Bazley's bounds for two electrons on a sphere around a magnetic monopole, with truncated Coulomb repulsion

Two electrons on a sphere that is pierced evenly by one flux quantum have H = ½(π₁² + π₂²) + V, with V = 5/(1 + r) along the chord r, for unit radius. The π are kinetic momenta, every Landau level is kept, and there is no Zeeman term. E is the lowest level with total angular momentum 0, whose states are spatially antisymmetric.

Bounds are rounded outwards (lower ones down, upper ones up). Gaps come from the printed numbers.

Write the state as f(r) times the free state in the lowest Landau level. On f, H = 1/2 + K + V, and means ⟨…⟩ have the weight r³ on [0, 2]. Here Krᵏ = ¼k(k + 4) rᵏ − k(k + 2) rᵏ⁻², so Kr² = −8 + 3r² and Kr⁴ = −24r² + 8r⁴. ⟨Krᵏ⟩ = 0 and ⟨r⟩ = 8/5 give ⟨r²⟩ = 8/3, ⟨r³⟩ = 32/7, ⟨r⁴⟩ = 8, ⟨r⁵⟩ = 128/9, ⟨r⁶⟩ = 128/5, ⟨r⁷⟩ = 512/11, ⟨r⁸⟩ = 256/3 and ⟨r⁹⟩ = 2048/13.

K has eigenfunctions f₀ = 1, f₁ = 1 − (3/8)r² and f₂ = 1 − r² + (5/24)r⁴, at 0, 3 and 8, and ⟨f₁²⟩ = ⟨1 − (3/4)r² + (9/64)r⁴⟩ = 1 − 2 + 9/8 = 1/8 and ⟨f₂²⟩ = ⟨1 − 2r² + (17/12)r⁴ − (5/12)r⁶ + (25/576)r⁸⟩ = 1 − 16/3 + 34/3 − 32/3 + 100/27 = 1/27. If P projects on the first n, Schwarz's inequality gives Bazley's V ≥ P(PV⁻¹P)⁻¹P. K plus this smaller operator is an n × n matrix with all other levels untouched, so its levels are lower bounds. V⁻¹ = (1 + r)/5 needs
⟨f₀|1 + r|f₀⟩ = ⟨1 + r⟩ = 1 + 8/5 = 13/5
⟨f₀|1 + r|f₁⟩ = ⟨1 + r − (3/8)r² − (3/8)r³⟩ = 1 + 8/5 − 1 − 12/7 = −4/35
⟨f₁|1 + r|f₁⟩ = ⟨1 + r − (3/4)r² − (3/4)r³ + (9/64)r⁴ + (9/64)r⁵⟩ = 83/280
⟨f₀|1 + r|f₂⟩ = ⟨1 + r − r² − r³ + (5/24)r⁴ + (5/24)r⁵⟩ = −8/945
⟨f₁|1 + r|f₂⟩ = ⟨1 + r − (11/8)r² − (11/8)r³ + (7/12)r⁴ + (7/12)r⁵ − (5/64)r⁶ − (5/64)r⁷⟩ = −268/10395
⟨f₂|1 + r|f₂⟩ = ⟨1 + r − 2r² − 2r³ + (17/12)r⁴ + (17/12)r⁵ − (5/12)r⁶ − (5/12)r⁷ + (25/576)r⁸ + (25/576)r⁹⟩ = 11621/135135.
Normalized, V⁻¹ ≈ [[0.5200, −0.06465, −0.008798], [−0.06465, 0.4743, −0.07578], [−0.008798, −0.07578, 0.4644]], which is inverted before rounding.
n = 1 gives the level 5/(13/5) ≈ 1.923 < 3, so E − 1/2 ≥ 1.923.
For n = 2, inverting and adding K gives [[1.9562, 0.2667], [0.2667, 5.1448]], with lowest eigenvalue 3.5505 − √(1.5943² + 0.2667²) ≈ 1.934 < 8, so E − 1/2 ≥ 1.934.
For n = 3, inverting and adding K gives [[1.959, 0.280, 0.083], [0.280, 5.205, 0.365], [0.083, 0.365, 10.215]], with lowest eigenvalue 1.935 < 15, so E − 1/2 ≥ 1.934.

Rayleigh–Ritz in the same functions gives upper bounds. Here are the bounds on E − 1/2, with gaps relative to V's shift of this level, about 1.94.
n | lower | upper | gap
1 | 1.923 | 1.961 | 2.0%
2 | 1.9340 | 1.9357 | 0.088%
4 | 1.935147 | 1.935227 | 0.0041%
8 | 1.9352158 | 1.9352184 | 0.00013%
16 | 1.935218232 | 1.935218285 | 2.7×10⁻⁶%
32 | 1.93521828316 | 1.93521828405 | 4.6×10⁻⁸%
Altogether 2.43521828316 ≤ E ≤ 2.43521828405.